A rank-one comparison for the transverse-field Ising model on a graph of six sites and nine bonds

Each site has a spin ½ with Pauli matrices X, Y, Z, and a string is a product of these. Enclose the lowest eigenvalue E₀ of
  (a) H = Z₁Z₂ + 2Z₁Z₃ + Z₁Z₄ + Z₂Z₄ + Z₂Z₅ + 2Z₃Z₅ + 2Z₃Z₆ + Z₄Z₅ + 2Z₅Z₆ − 3X₁ − 3X₂ − 3X₃ − 3X₄ − 3X₅ − 4X₆
  (b) H = Z₁Z₂ + Z₁Z₃ + Z₁Z₄ + 2Z₂Z₄ + Z₂Z₅ + 2Z₃Z₅ + Z₃Z₆ + Z₄Z₅ + 2Z₅Z₆ − 4X₁ − 4X₂ − 5X₃ − 4X₄ − 4X₅ − 4X₆
  (c) H = Z₁Z₂ + 2Z₁Z₃ + Z₁Z₄ + Z₂Z₄ + 2Z₂Z₅ + Z₃Z₅ + 2Z₃Z₆ + 2Z₄Z₅ + Z₅Z₆ − 5X₁ − 6X₂ − 6X₃ − 6X₄ − 5X₅ − 5X₆

Bounds, including intermediate ones, are rounded outwards (lower ones down, upper ones up). Percentages come from the rounded numbers as printed.

(a) Write H = T + V, with T the field. Flipping all spins changes neither. In the Z basis and in binary order from all up, with the first spin kept up, V = 13, 5, 1, 1, 7, −1, −1, −1, 1, 1, −3, 5, −5, −5, −5, 3, 7, −1, −1, −1, 5, −3, 1, 1, −5, −5, −5, 3, −7, −7, −3, 5. Adding the two minima gives E₀ ≥ −19 − 7 = −26.

By Perron–Frobenius the ground state is even under that flip, and an even excitation of T's ground state φ reverses at least two X's. In the even sector, T's lowest level is −19 and its next is Δ = 2(3 + 3) = 12 higher, so there T ≥ −7 − 12|φ⟩⟨φ|. With D = V + 13.5, this gives H + 20.5 ≥ D − Δ|φ⟩⟨φ|. As D is positive, the right side is nonnegative just when ⟨φ|D⁻¹|φ⟩ ≤ 1/Δ, and φ weights all configurations equally. Counting equal values of V together, 32⟨φ|D⁻¹|φ⟩ is
  2/6.5 + 6/8.5 + 3/10.5 + 6/12.5 + 6/14.5 + 2/16.5 + 4/18.5 + 2/20.5 + 1/26.5 ≤ 2.6659 ≤ 32/12,
which proves E₀ ≥ −20.5.

For an upper bound, start from the state with X₁ = X₂ = X₃ = X₄ = X₅ = X₆ = 1. With c = cos θ and s = sin θ, U = exp(iθG/2) has U†PU = cP + i·sPG if P anticommutes with G. Apply U in turn for
  G = Z₃Y₅, c₁ = 24/25, s₁ = −7/25
  G = Y₁Z₃, c₂ = 24/25, s₂ = −7/25
  G = Y₅Z₆, c₃ = 24/25, s₃ = −7/25
Only products of the fixed strings have nonzero means in the starting state, so ⟨Z₁Z₂⟩ = ⟨Z₁Z₄⟩ = ⟨Z₂Z₄⟩ = ⟨Z₂Z₅⟩ = ⟨Z₃Z₆⟩ = ⟨Z₄Z₅⟩ = 0, ⟨Z₁Z₃⟩ = s₂ = −7/25, ⟨Z₃Z₅⟩ = s₁c₃ = −168/625, ⟨Z₅Z₆⟩ = c₁s₃ = −168/625, ⟨X₁⟩ = c₂ = 24/25, ⟨X₂⟩ = ⟨X₄⟩ = 1, ⟨X₃⟩ = c₁c₂ = 576/625, ⟨X₅⟩ = c₁c₃ = 576/625, ⟨X₆⟩ = c₃ = 24/25. This gives ⟨H⟩ = 2·(−7/25) + 2·(−168/625) + 2·(−168/625) − 3·(24/25) − 3 − 3·(576/625) − 3 − 3·(576/625) − 4·(24/25) = −19.8848.

Hence −20.5 ≤ E₀ ≤ −19.8848, a gap of 70% of the trial energy's depth below the lowest level of the field alone (at −19). Numerically (uncertified) E₀ ≈ −20.4159, so the upper bound has 86% of the slack.

(b) Now V = 12, 6, 0, 2, 4, −2, −4, −2, 4, 2, 0, 6, −4, −6, −4, 2, 4, −2, −4, −2, 4, −2, 0, 2, −4, −6, −4, 2, −4, −6, 0, 6. Adding the two minima gives E₀ ≥ −25 − 6 = −31.

In the even sector, T's lowest level is −25 and its next is Δ = 2(4 + 4) = 16 higher, so there T ≥ −9 − 16|φ⟩⟨φ|. With D = V + 16.99, this gives H + 25.99 ≥ D − Δ|φ⟩⟨φ|. Then 32⟨φ|D⁻¹|φ⟩ is
  3/10.99 + 7/12.99 + 5/14.99 + 4/16.99 + 5/18.99 + 4/20.99 + 3/22.99 + 1/28.99 ≤ 1.9997 ≤ 32/16,
which proves E₀ ≥ −25.99.

For an upper bound, take these blocks side by side (unnormalized, with Z = 1 on ↑):
  4|↑↑↑⟩ + 6|↑↑↓⟩ + 6|↑↓↑⟩ + 5|↑↓↓⟩ + 5|↓↑↑⟩ + 6|↓↑↓⟩ + 6|↓↓↑⟩ + 4|↓↓↓⟩ on sites 1, 2 and 4, with ⟨X₁⟩ = 112/113, ⟨Z₁⟩ = ⟨Z₂⟩ = ⟨Z₄⟩ = 0, ⟨X₂⟩ = ⟨X₄⟩ = 108/113, ⟨Z₁Z₂⟩ = ⟨Z₁Z₄⟩ = −9/113, ⟨Z₂Z₄⟩ = −31/113
  3|↑↑↑⟩ + 4|↑↑↓⟩ + 5|↑↓↑⟩ + 4|↑↓↓⟩ + 4|↓↑↑⟩ + 5|↓↑↓⟩ + 4|↓↓↑⟩ + 3|↓↓↓⟩ on sites 3, 5 and 6, with ⟨X₃⟩ = ⟨X₆⟩ = 32/33, ⟨Z₃⟩ = ⟨Z₅⟩ = 0, ⟨X₅⟩ = 31/33, ⟨Z₃Z₅⟩ = ⟨Z₅Z₆⟩ = −8/33, ⟨Z₃Z₆⟩ = 1/33
A term's mean is the product of its parts' means in the blocks. This gives ⟨H⟩ = −9/113 − 9/113 + 2·(−31/113) + 2·(−8/33) + 1/33 + 2·(−8/33) − 4·(112/113) − 4·(108/113) − 5·(32/33) − 4·(108/113) − 4·(31/33) − 4·(32/33) ≤ −25.7428.

Hence −25.99 ≤ E₀ ≤ −25.7428, a gap of 33% of the trial energy's depth below the lowest level of the field alone (at −25). Numerically E₀ ≈ −25.9385, so the upper bound has 79% of the slack.

(c) Now V = 13, 7, 1, −1, 5, −1, 1, −1, 3, 5, −5, 1, −5, −3, −5, 1, 5, −1, 1, −1, 1, −5, 5, 3, −5, −3, −5, 1, −9, −7, −1, 5. Adding the two minima gives E₀ ≥ −33 − 9 = −42.

In the even sector, T's lowest level is −33 and its next is Δ = 2(5 + 5) = 20 higher, so there T ≥ −13 − 20|φ⟩⟨φ|. With D = V + 21, this gives H + 34 ≥ D − Δ|φ⟩⟨φ|. Then 32⟨φ|D⁻¹|φ⟩ is
  1/12 + 1/14 + 6/16 + 2/18 + 6/20 + 7/22 + 2/24 + 5/26 + 1/28 + 1/34 ≤ 1.5999 ≤ 32/20,
which proves E₀ ≥ −34.

For an upper bound, take these blocks side by side:
  4|↑↑↑⟩ + 5|↑↑↓⟩ + 6|↑↓↑⟩ + 5|↑↓↓⟩ + 5|↓↑↑⟩ + 6|↓↑↓⟩ + 5|↓↓↑⟩ + 4|↓↓↓⟩ on sites 1, 3 and 6, with ⟨X₁⟩ = ⟨X₆⟩ = 50/51, ⟨Z₁⟩ = ⟨Z₃⟩ = ⟨Z₆⟩ = 0, ⟨X₃⟩ = 49/51, ⟨Z₁Z₃⟩ = ⟨Z₃Z₆⟩ = −10/51
  3|↑↑↑⟩ + 4|↑↑↓⟩ + 4|↑↓↑⟩ + 4|↑↓↓⟩ + 4|↓↑↑⟩ + 4|↓↑↓⟩ + 4|↓↓↑⟩ + 3|↓↓↓⟩ on sites 2, 4 and 5, with ⟨X₂⟩ = ⟨X₄⟩ = ⟨X₅⟩ = 56/57, ⟨Z₂⟩ = ⟨Z₄⟩ = ⟨Z₅⟩ = 0, ⟨Z₂Z₄⟩ = ⟨Z₂Z₅⟩ = ⟨Z₄Z₅⟩ = −7/57
This gives ⟨H⟩ = 2·(−10/51) − 7/57 + 2·(−7/57) + 2·(−10/51) + 2·(−7/57) − 5·(50/51) − 6·(56/57) − 6·(49/51) − 6·(56/57) − 5·(56/57) − 5·(50/51) ≤ −33.6687.

Hence −34 ≤ E₀ ≤ −33.6687, a gap of 50% of the trial energy's depth below the lowest level of the field alone (at −33). Numerically E₀ ≈ −33.8956, so the upper bound has 68% of the slack.